Local energies for two electrons on the complete bipartite graph of 2 + 3 sites

The bonds ⟨ij⟩ are 1–3, 1–4, 1–5, 2–3, 2–4, 2–5. An up and a down electron hop with amplitude −t, and have energy U on the same site and V on bonded sites. Enclose the lowest eigenvalue E₀ for
  (a) t = 1; U = −2; V = −4
  (b) t = 3; U = 12; V = 2
  (c) t = 1; U = −4; V = −2

Bounds are rounded outwards (lower ones down, upper ones up). Percentages come from the rounded numbers as printed.

(a) Let ψ depend on the particles' sites, in the order named. No off-diagonal element is positive, so by Perron–Frobenius some ground state is nonnegative and has every symmetry. Up to the site permutations (3 4 5), (1 2) and (3 4), and exchanging the electrons, the amplitudes (with their weights) are ψ₁ on [1,1] (2), ψ₂ on [1,2] (2), ψ₃ on [1,3] (12), ψ₄ on [3,3] (3), ψ₅ on [3,4] (6). The weight w counts the configurations that share an amplitude. H is symmetric for the squared norm Σ wψ², and ⟨H⟩ = Σ wψ(Hψ)/Σ wψ². On the amplitudes, H acts as
  (Hψ)₁ = −2ψ₁ − 6ψ₃
  (Hψ)₂ = −6ψ₃
  (Hψ)₃ = −ψ₁ − ψ₂ − 4ψ₃ − ψ₄ − 2ψ₅
  (Hψ)₄ = −4ψ₃ − 2ψ₄
  (Hψ)₅ = −4ψ₃
The row sums are −8, −6, −9, −6, −4, so E₀ ≥ −9 (Gershgorin).

For any positive ψ, the lowest level is a weighted average of the entry-by-entry ratios Hψ/ψ, as the overlap of ψ with that nonnegative ground state shows. So the least ratio is a lower bound (Barta), while ⟨H⟩ is an upper bound. ψ = (2, 2, 2, 2, 1) gives Hψ = (−16, −12, −16, −12, −8), with ratios −8, −6, −8, −6, −8. The least gives E₀ ≥ −8, and ⟨H⟩ = (−64 − 48 − 384 − 72 − 48)/(8 + 8 + 48 + 12 + 6) = −308/41 ≤ −7.5121.

ψ = (16, 12, 15, 11, 8) gives Hψ = (−122, −90, −115, −82, −60), with ratios of about −7.625, −7.5, −7.67, −7.45, −7.5. The least gives E₀ ≥ −23/3 ≥ −7.6667, and ⟨H⟩ = (−3904 − 2160 − 20700 − 2706 − 2880)/(512 + 288 + 2700 + 363 + 384) ≤ −7.6171.

ψ = (86, 63, 80, 57, 42) gives Hψ = (−652, −480, −610, −434, −320), with ratios of about −7.58, −7.62, −7.625, −7.61, −7.62. The least gives E₀ ≥ −61/8 = −7.625, and ⟨H⟩ = (−112144 − 60480 − 585600 − 74214 − 80640)/(14792 + 7938 + 76800 + 9747 + 10584) ≤ −7.6178.

Hence −7.625 ≤ E₀ ≤ −7.6178, a gap of 0.20% of the trial energy's depth below the best unsymmetrized configuration (at −4). Numerically (uncertified) E₀ ≈ −7.61784, so the lower bound has over 99% of the slack.

(b) Now
  (Hψ)₁ = 12ψ₁ − 18ψ₃
  (Hψ)₂ = −18ψ₃
  (Hψ)₃ = −3ψ₁ − 3ψ₂ + 2ψ₃ − 3ψ₄ − 6ψ₅
  (Hψ)₄ = −12ψ₃ + 12ψ₄
  (Hψ)₅ = −12ψ₃
The row sums are −6, −18, −13, 0, −12, so E₀ ≥ −18.

ψ = (3, 6, 4, 2, 4) gives Hψ = (−36, −72, −49, −24, −48), with ratios −12, −12, −12.25, −12, −12. The least gives E₀ ≥ −49/4 = −12.25, and ⟨H⟩ = (−216 − 864 − 2352 − 144 − 1152)/(18 + 72 + 192 + 12 + 96) = −788/65 ≤ −12.1230.

ψ = (33, 65, 44, 22, 44) gives Hψ = (−396, −792, −536, −264, −528), with ratios of about −12, −12.18, −12.18, −12, −12. The least gives E₀ ≥ −792/65 ≥ −12.1847, and ⟨H⟩ = (−26136 − 102960 − 283008 − 17424 − 139392)/(2178 + 8450 + 23232 + 1452 + 11616) ≤ −12.1232.

Hence −12.1847 ≤ E₀ ≤ −12.1232, a gap of 0.51% of the trial energy's depth below the best unsymmetrized configuration (at 0). Numerically E₀ ≈ −12.1237, so the lower bound has over 99% of the slack.

(c) Now
  (Hψ)₁ = −4ψ₁ − 6ψ₃
  (Hψ)₂ = −6ψ₃
  (Hψ)₃ = −ψ₁ − ψ₂ − 2ψ₃ − ψ₄ − 2ψ₅
  (Hψ)₄ = −4ψ₃ − 4ψ₄
  (Hψ)₅ = −4ψ₃
The row sums are −10, −6, −7, −8, −4, so E₀ ≥ −10.

ψ = (5, 3, 3, 4, 2) gives Hψ = (−38, −18, −22, −28, −12), with ratios of about −7.6, −6, −7.33, −7, −6. The least gives E₀ ≥ −38/5 = −7.6, and ⟨H⟩ = (−380 − 108 − 792 − 336 − 144)/(50 + 18 + 108 + 48 + 24) = −220/31 ≤ −7.0967.

ψ = (17, 8, 9, 12, 5) gives Hψ = (−122, −54, −65, −84, −36), with ratios of about −7.18, −6.75, −7.22, −7, −7.2. The least gives E₀ ≥ −65/9 ≥ −7.2223, and ⟨H⟩ = (−4148 − 864 − 7020 − 3024 − 1080)/(578 + 128 + 972 + 432 + 150) = −4034/565 ≤ −7.1398.

ψ = (78, 35, 41, 52, 23) gives Hψ = (−558, −246, −293, −372, −164), with ratios of about −7.15, −7.03, −7.15, −7.15, −7.13. The least gives E₀ ≥ −93/13 ≥ −7.1539, and ⟨H⟩ = (−87048 − 17220 − 144156 − 58032 − 22632)/(12168 + 2450 + 20172 + 8112 + 3174) ≤ −7.1422.

Hence −7.1539 ≤ E₀ ≤ −7.1422, a gap of 0.37% of the trial energy's depth below the best unsymmetrized configuration (at −4). Numerically E₀ ≈ −7.1424, so the lower bound has 98% of the slack.